Ground-state phase diagram of the Ising model on the triangular lattice

The infinite triangular lattice consists of the integer points (x, y), with metric R² = x² + xy + y². Each site has a spin σ = ±1, and H = Σ J σᵢσⱼ, counting each pair once, with couplings labelled by symmetry class.

class | R² | example | pairs per site
1 | 1 | (0,0) to (1,0) | 3
5 | 9 | (0,0) to (3,0) | 3

Bound the ground-state energy per site, E₀, for all real J₁ and J₅.

With spatial averages C = ⟨σᵢσⱼ⟩, the energy per site is E = 3J₁C₁ + 3J₅C₅. An inequality that holds in every state of a small cluster can be averaged over all the cluster's symmetry images. That makes it a linear constraint on these moments in any configuration, periodic or not. Below, a, b, c, … are the values on a cluster's sites, in order, and brackets give the classes of their pairs.

On the equilateral triangle a (0,0), b (3,0), c (0,3) [all pairs in class 5], ⟨(a+b+c)²⟩ = 3 + 6C₅ ≥ 1, as the sum is odd, so L₁ = 1 + 3C₅ ≥ 0.
On the equilateral triangle a (0,0), b (1,0), c (0,1) [all pairs in class 1], (a+b+c)² ≥ 1 gives L₂ = 1 + 3C₁ ≥ 0.
On the straight row a (2,0), b (1,0), c (0,0), d (−1,0) [ab, bc, cd in class 1; da in 5], one of a = b, b = c, c = d, d ≠ a must fail. Their failure rates obey 3(1 − C₁)/2 + (1 + C₅)/2 ≥ 1, or L₃ = 2 − 3C₁ + C₅ ≥ 0.

These, with the obvious 1 − C₅ ≥ 0, enclose a polygon with 4 vertices. As E is linear, its least value at a vertex bounds E₀ from below.

vertex | k with Lₖ = 0 | C₁ | C₅ | E
I | 3 | 1 | 1 | 3J₁ + 3J₅
II | 1, 2 | −1/3 | −1/3 | −J₁ − J₅
III | 2 | −1/3 | 1 | 3J₅ − J₁
IV | 1, 3 | 5/9 | −1/3 | (5J₁ − 3J₅)/3

Periodic structures realize these:
I: σ = +1 everywhere.
II: σ = −1 only where y ≡ 0 mod 2 (2-site cell).
III: σ = +1 only where x − y ≡ 0 mod 3 (3-site √3×√3 cell).
IV: σ = −1 only where y ≡ 0, 1, 2 mod 6 (6-site cell).

As all 4 are realized, the bound is always exact. A realized vertex is a ground state wherever no adjacent vertex (in brackets) is lower:
I: J₁ ≤ 0 (III), J₁ + 3J₅ ≤ 0 (IV).
II: J₅ ≥ 0 (III), J₁ ≥ 0 (IV).
III: J₁ ≥ 0 (I), J₅ ≤ 0 (II).
IV: J₁ + 3J₅ ≥ 0 (I), J₁ ≤ 0 (II).

The last table starts from the box in which each moment has its own range, and admits the Lₖ by cluster size. It counts the region's vertices and those that a structure realizes. The searches whose results were kept took 0.5 s.

inequalities | vertices | realized | relative area
none | 4 | 1 | 2.70
up to 3 sites | 4 | 3 | 1.20
up to 4 sites | 4 | 4 | 1.00